Using the spin of an open shell in a 2-RDM bound: 3 electrons in 6 orbitals of BeGa at 2.24 Å

BeGa, with its nuclei 2.24 Å apart along z. We keep 3 electrons in 6 atom-centred combinations of ROHF/def2-SVP orbitals of the doublet, and freeze the other 32. They are 1 = s(Be), 2 = sp(Ga→Be), 3 = px(Be), 4 = px(Ga), 5 = py(Be), 6 = pz(Be).

H = Σ h_pq E_pq + ½ Σ (pq|rs)(E_pq E_rs − δ_qr E_ps), where E_pq = a_p†a_q + b_p†b_q, and a and b annihilate up and down electrons. Our bounds are for this finite model, defined by these rounded integrals, with h_pq = h_qp, (pq|rs) = (qp|rs) = (rs|pq) and all others zero. All energies are in millihartree.
h11 = −855, h22 = −632, h33 = −743, h44 = −611, h55 = −750, h66 = −710, h12 = −208, h16 = 1, h26 = −117, h34 = −59
(11|11) = 382, (11|22) = 239, (11|33) = 354, (11|44) = 208, (11|55) = 362, (11|66) = 353, (22|22) = 352, (22|33) = 213, (22|44) = 295, (22|55) = 213, (22|66) = 224, (33|33) = 360, (33|44) = 196, (33|55) = 329, (33|66) = 331, (44|44) = 313, (44|55) = 188, (44|66) = 195, (55|55) = 377, (55|66) = 339, (66|66) = 386
(12|12) = 10, (13|13) = 77, (14|14) = 2, (15|15) = 79, (16|16) = 59, (23|23) = 4, (24|24) = 23, (25|25) = 3, (26|26) = 8, (34|34) = 4, (35|35) = 20, (36|36) = 19, (45|45) = 1, (46|46) = 5, (56|56) = 20
(11|12) = 24, (11|16) = 39, (11|34) = −5, (22|12) = −8, (22|16) = 47, (22|26) = 18, (33|12) = 23, (33|16) = 17, (33|26) = −4, (33|34) = −5, (44|12) = −9, (44|16) = 33, (44|26) = 12, (44|34) = −1, (55|12) = 24, (55|16) = 17, (55|26) = −5, (55|34) = −5, (66|12) = 25, (66|26) = −12, (66|34) = −8
(12|16) = 3, (12|26) = −1, (12|34) = 2, (13|14) = −1, (13|23) = 10, (13|24) = 12, (13|36) = −1, (13|46) = 5, (14|23) = 1, (14|24) = −1, (14|36) = 3, (15|25) = 10, (15|56) = −2, (16|26) = 15, (16|34) = 5, (23|24) = 5, (23|36) = 1, (24|36) = 5, (24|46) = −1, (26|34) = 2, (36|46) = −2

How cheaply can we narrow the window on the energy E of the lowest doublet, and how much comes from its spin alone? The variational 2-RDM (two-electron reduced density matrix) lower bound, or bootstrap, is a semidefinite program. Its unknowns are the one- and two-body moments (expectation values), and it minimizes ⟨H⟩ under conditions that the true state meets. The moments that it finds, the minimizer, need not be those of any state. They can be taken real, and averaged over spin rotations and the changes of orbitals' signs that leave H unchanged. For an open shell, averaging over rotations makes the program smaller but the bound weaker. We start with the sum rules ⟨N⟩ = 3, ⟨E_pq N⟩ = 3⟨E_pq⟩ and ⟨S²⟩ = ¾, and with ⟨O†O⟩ ≥ 0 for every O that removes two electrons (the P condition), adds two (Q) or moves one (G). Our plan from the start is to take the state with Sz = S in place of the average over rotations. In the first step we compare that with some cheap conditions, and then we set a target for the gap. At each later step we try further conditions, going on to larger ones, up to a limit, if none gains much. We shortlist them by their results, and from that list keep the cheapest that meets the target, or else the cheapest that gains at least three quarters as much as the best.

For orbital 1, say, α1 = a1†a1, β1 = b1†b1, α1′ = 1 − α1, n1 = E11, q1 = n1 − 1, S1 is its spin, and s1 and d1 project on single and double occupation. A configuration lists the number of electrons in each orbital. The upper bound comes from a trial state, here the lowest doublet eigenvector, at −1857.523. Its main configurations, with their weights rounded down, are 200100 28.7%, 110100 23.0%, 111000 22.9%, 201000 13.1%, 021000 5.0%, 020100 2.8%. Numbers are computed in floating point unless they are called proved. Proved bounds are rounded outwards. Unproved energies and gains can be off by 1 in their last digit, as we round them so that they add up. Working uses the printed numbers, an expectation value given without working uses the unrounded moments, and a 0 may be a small number rounded.

Step 1. P, Q and G give −1861.658, which leaves a gap of 4.135. We show a few of the moments, rounded, in units of 10⁻⁴. We mostly pick ones that differ a lot from the trial state's, or that a test below depends on.
moment | meaning | trial state | minimizer
d5 | py(Be) doubly occupied | 148 | 180
n6 | electrons in pz(Be) | 321 | 581
q3q4 | excess electrons in px(Be) times excess electrons in px(Ga) | 0 | 235
S1·S3 | spin correlation of s(Be) and px(Be) | 156 | 249
S2·S4 | spin correlation of sp(Ga→Be) and px(Ga) | 82 | 137
S3·S6 | spin correlation of px(Be) and pz(Be) | −1 | 43
E62 | an electron from sp(Ga→Be) to pz(Be) | −102 | 62
Against the trial state, the minimizer changes the terms of H that move no electrons by −2.32. Among the others, it saves most on moving an electron from sp(Ga→Be) to pz(Be) (−4.21), then a pair from s(Be) to px(Be) (−2.00), then an electron from s(Be) to pz(Be) (−1.96).

In this step we search separately for inequalities that involve the total spin, and reserve up to two numbered tests for them, even if other kinds of test promise more. To find the other numbered tests, we scan thousands of simple inequalities and equations at the minimizer, and pick a few that it breaks, favouring short ones with a large estimated gain.

(1) While px(Be) holds one electron, the other orbitals have spin 0 or 1, to make ½ in all. Then S3·S = ½(S² + S3² − (S − S3)²) is ¾ or −¼. So S3·S ≤ ¾ s3.
⟨S3·S⟩ = ⟨¾ s3 + S1·S3 + S2·S3 + S3·S4 + S3·S5 + S3·S6⟩ = ¾(4163) + 249 + (−211) + (−4) + 11 + 43 ≈ 3210
⟨¾ s3 − S3·S⟩ = ¾(4163) − 3210 ≈ −88, which is impossible. The trial state gives 15.6. Mixing in 88/103.6 ≈ 85% of the trial state would repair it, so alone it can close at most that much of the gap.

(2) Let T = S3 + S4, the spin of px(Be) and px(Ga), and R = S − T. They must couple to spin ½, so T·S = ½(S² + T² − R²) is 0 if T² = 0, and otherwise has these ranges: T² = ¾, −¼ to ¾; T² = 2, −½ to 1. So T² − T·S ≥ 0.
⟨T·R⟩ = ⟨S1·S3 + S2·S3 + S3·S5 + S3·S6 + S1·S4 + S2·S4 + S4·S5 + S4·S6⟩ = 249 + (−211) + 11 + 43 + (−131) + 137 + (−24) + (−15) = 59
With T·S = T² + T·R, ⟨T² − T·S⟩ = ⟨−T·R⟩ = −59, which is impossible. The trial state gives 26.4. So alone it can close at most 59/85.4 ≈ 69% of the gap.

(3) The spin of s(Be) can couple to py(Be) only while that holds one electron, and S1·S5 is −¾ in a singlet and ¼ in a triplet. So S1·S5 ≤ ¼ s5.
⟨¼ s5 − S1·S5⟩ = ¼(4) − 7 = −6, which is impossible. The trial state gives 0.

Erdahl's T1 condition is ⟨O†O + OO†⟩ ≥ 0 for any sum O of products of three annihilators. The three-body terms cancel. Doublet or quartet limits O to that spin. We can ask that a few orbitals have a positive reduced density matrix, with only the electron numbers and spins that the other orbitals can complete. Its higher moments are new unknowns, shared with any other condition on those orbitals.
A condition's cost is its number of Lagrange multipliers: one for an equation or inequality, and r(r + 1)/2 for each spin block with r rows, which makes 2034 for P, Q and G. Its least eigenvalue is that of its matrix at the current minimizer, in the moments' units, with a row for each distinct product of operators. Its gain is the rise in the bound when we add it and solve again. A density matrix has a row for each allowed state. Higher moments are chosen to make the least eigenvalue as large as possible, even where kept conditions share them.
Instead of averaging over rotations, we can take the member |ψ⟩ of the multiplet with Sz = S. Its up and down moments are then separate unknowns, the sum rules say that N↑ − 2, N↓ − 1 and S₊ = Σ a_p†b_p annihilate it, and each block has one change in Sz instead of one spin.
To search for good orbitals for a type of condition, we estimate the gains of many choices, solve with up to three of the most promising, and list the best. Other candidates may just take the orbitals of a numbered test. In all we solve with 9 conditions, and list 8.
condition | cost | least eigenvalue | gain
(1) alone | 1 | – | 0.119
(2) alone | 1 | – | 0.106
(1) for every choice of orbitals | 6 | – | 0.132
density matrix of {1,5} | 14 | −4.8 | 0.074
(2) for every choice of orbitals | 15 | – | 0.210
quartet T1 | 210 | 75 | 0.000
density matrix of {1,2,3,4} | 297 | −18 | 2.231
P, Q and G for Sz = S | 5772 | – | 3.705
Taking Sz = S gains most in this table, but we put a low cap on the others' cost. Adding all of T1 instead would gain 0.751 at a cost of 2695. As planned, we take Sz = S from now on, and the gap falls to 0.430. We set a target of 0.05.

Step 2.
moment | meaning | trial state | minimizer
q3q4 | excess electrons in px(Be) times excess electrons in px(Ga) | 0 | 59
α4 − β4 | spin density of px(Ga) | 5769 | 5684
α6 − β6 | spin density of pz(Be) | −16 | 32
E62 | an electron from sp(Ga→Be) to pz(Be) | −102 | −59
E21q4 | an electron from s(Be) to sp(Ga→Be), times excess electrons in px(Ga) | −3960 | −4032

T2 is like T1, but for products of a creator followed by two annihilators. The negative eigenvalues of the whole T1 matrix, over spin orbitals, add up to −42 in those units, with most weight on products of the orbitals 134 (21%), 224 (15%), 234 (13%) and 124 (9%). Those of T2 add up to −989, led by 3†34 (4%), 5†34 (3%), 1†13 (3%) and 1†14 (2%).

(4) In a doublet, the spins of px(Be) and px(Ga) are correlated equally along every axis, since 3 S3z S4z − S3·S4 has spin 2, which can't couple ½ to ½.
⟨3 S3z S4z − S3·S4⟩ = ⟨½ α3α4 − ½ β3α4 − ½ α3β4 + a3†b4†b3a4 + ½ β3β4⟩ = ½(36) − ½(64) − ½(2) + 1 + ½(0) = −14, which is impossible.

(5) This tests the amplitude for moving an electron from s(Be) to sp(Ga→Be) with the T1 operators u = b1a3a4, v = b2a3a4 and w = a2b3a4, writing (u,v) for ⟨u†v + vu†⟩.
(u,u) = ⟨β1α3α4 + β1′α3′α4′⟩ = ⟨1 − β1 − α3 − α4 + β1α3 + β1α4 + α3α4⟩ = 10000 − 6401 − 4264 − 5693 + 2349 + 4003 + 36 = 30
(v,v) = ⟨β2α3α4 + β2′α3′α4′⟩ = ⟨1 − β2 − α3 − α4 + β2α3 + β2α4 + α3α4⟩ = 10000 − 3188 − 4264 − 5693 + 1767 + 1390 + 36 = 48
(w,w) = ⟨α2β3α4 + α2′β3′α4′⟩ = ⟨1 − α2 − β3 − α4 + α2β3 + α2α4 + β3α4⟩ = 10000 − 3107 − 78 − 5693 + 13 + 1456 + 64 = 2655
(u,v) = ⟨−b2†b1 + b2†b1α3 + b2†b1α4⟩ = −4375 + 2004 + 2335 = −36
(u,w) = ⟨−a2†b3†b1a3⟩ = −118
(v,w) = ⟨−a2†b3†b2a3⟩ = −115
For O = 12u + 10v + w, (O,O) = 144(30) + 100(48) + 2655 + 240(−36) + 24(−118) + 20(−115) = −1997, which is impossible. The trial state gives 1884. So alone it can close at most 1997/3881 ≈ 51% of the gap.

Braces limit O to some orbitals. Three sets in braces give the orbitals for each of O's three factors. Spin-resolved P, Q and G count only the part of O|ψ⟩ whose spin equals its Sz = M ≥ 0. With O′ = [S₊, O] and O″ = [S₊, O′], its squared norm is ⟨O†O⟩ − ⟨O′†O′⟩/(2M + 2) + ⟨O″†O″⟩/(2(2M + 2)(2M + 3)). The quadrupole sum rules say that all two-body operators of spin 2 have zero expectation in a doublet.
We solve with 15 conditions, and list 11.
condition | cost | least eigenvalue | gain
(5) alone | 1 | – | 0.006
(5) with any coefficients | 6 | −7.9 | 0.006
density matrix of {3,4,5} | 100 | – | 0.121
T2 on {3,4} | 116 | −17 | 0.034
quadrupole sum rules | 120 | – | 0.189
T1 on {4}{3,4}{1,2,6} | 168 | −14 | 0.024
T1 on {1,2,3,4} | 620 | −10 | 0.009
spin-resolved Q | 786 | 6.7 | 0.000
spin-resolved P | 786 | 0 | 0.000
T2 on {3,4,5}†{3,4}{3,5} | 1020 | −20 | 0.098
spin-resolved G | 3294 | −3.4 | 0.049
We keep the quadrupole sum rules, and the gap falls to 0.241.

Step 3. The unit is now 10⁻⁶.
moment | meaning | trial state | minimizer
d5 | py(Be) doubly occupied | 14833 | 15079
q3q4 | excess electrons in px(Be) times excess electrons in px(Ga) | 0 | 5072
α4 − β4 | spin density of px(Ga) | 576943 | 571935
α6 − β6 | spin density of pz(Be) | −1611 | 1750
E62 | an electron from sp(Ga→Be) to pz(Be) | −10191 | −7434

The negative eigenvalues of T1 add up to −868, led by 224 (42%), 246 (18%), 146 (13%) and 114 (5%). Those of T2 add up to −31982, led by 2†35 (3%), 3†35 (3%), 5†24 (3%) and 5†13 (3%).

(6) X = α2 + α5 − β5 takes integer values, so X(X − 1) ≥ 0.
⟨½X(X − 1)⟩ = ⟨β5 + α2α5 − α2β5 − α5β5⟩ = 15082 + 112 − 159 − 15079 = −44, which is impossible. The trial state gives 0.

We solve with 12 conditions, and list 8.
condition | cost | least eigenvalue | gain
density matrix of {2,5} | 21 | – | 0.002
T1 on {1,2,3} | 92 | 21784 | 0.000
density matrix of {1,2,6} | 100 | – | 0.032
T2 on {2,5} | 116 | −44 | 0.002
spin-resolved P | 786 | 0 | 0.000
spin-resolved Q | 786 | 762 | 0.000
T2 on {1,2,6}†{4}{1,2,6} | 846 | −905 | 0.136
spin-resolved G | 3294 | −90 | 0.027
We keep T2 on {1,2,6}†{4}{1,2,6}, and the gap falls to 0.105.

Step 4. The unit is now 10⁻⁵.
moment | meaning | trial state | minimizer
n6 | electrons in pz(Be) | 3213 | 3584
q3q4 | excess electrons in px(Be) times excess electrons in px(Ga) | 0 | 540
α4 − β4 | spin density of px(Ga) | 57694 | 57234
α6 − β6 | spin density of pz(Be) | −161 | 190
E62 | an electron from sp(Ga→Be) to pz(Be) | −1019 | −733
Against the trial state, the minimizer changes the terms of H that move no electrons by −0.099. Among the others, it saves most on moving an electron from sp(Ga→Be) to pz(Be) (−0.665).

The negative eigenvalues of T1 add up to −55, led by 224 (46%), 246 (13%), 124 (12%) and 123 (8%). Those of T2 add up to −2233, led by 5†24 (4%), 2†35 (4%), 5†55 (3%) and 5†13 (3%).

We solve with 16 conditions, and list 11.
condition | cost | least eigenvalue | gain
density matrix of {1,2,6} | 100 | – | 0.025
T2 on {1,2} | 116 | 212 | 0.000
density matrices of {1,2,3}, {1,2,6}, {1,3,4} and {2,3,4} | 400 | – | 0.031
T1 on {1,2,3,4} | 620 | 7.1 | 0.000
spin-resolved Q | 786 | 72 | 0.000
spin-resolved P | 786 | 0 | 0.000
T2 on {1,2,6}†{3}{1,2,6} | 846 | −17 | 0.014
T1 on {1,2,6}{1,2,6}{2,3,4,6} | 1178 | −6.3 | 0.000
T1 on {1,2,3,4,6} | 2660 | −6.7 | 0.000
spin-resolved G | 3294 | −8.5 | 0.015
T2 on {1,2,5,6}†{3,4}{1,2,5} | 5856 | −71 | 0.086
We keep T2 on {1,2,5,6}†{3,4}{1,2,5}, and the gap falls to 0.019.

T2′ extends T2 by letting each of its two squares add its own single annihilators, on any of the same orbitals, to O.
That meets the target. All three spin-resolved conditions and the quadrupole sum rules, in place of our additions, would leave 0.214. Leaving out each addition in turn would lose 0.106, 0.025 and 0.086. So T2 on {1,2,6}†{4}{1,2,6}, the costliest that the target can spare, could now be dropped, which would save 846 and leave a gap of 0.044. For comparison, P, Q and G for Sz = S would leave 0.327 with all of T1 at a cost of 8610, or 0.000 with all of T2′ at a cost of 109632.

For the conditions that we kept, the Lagrange multipliers write H as a constant plus terms with nonnegative expectation values (a sum-of-squares certificate, too long to print). Rounding them and the trial state, checking in exact arithmetic and rounding the result outwards proves −1857.543 ≤ E ≤ −1857.523.
Evaluating the certificate in the trial state shows where the remaining gap is, rounded so as to add up: 0.002 in P, 0.016 in G and 0.001 in T2 on {1,2,5,6}†{3,4}{1,2,5}. The other conditions have under 0.001 each.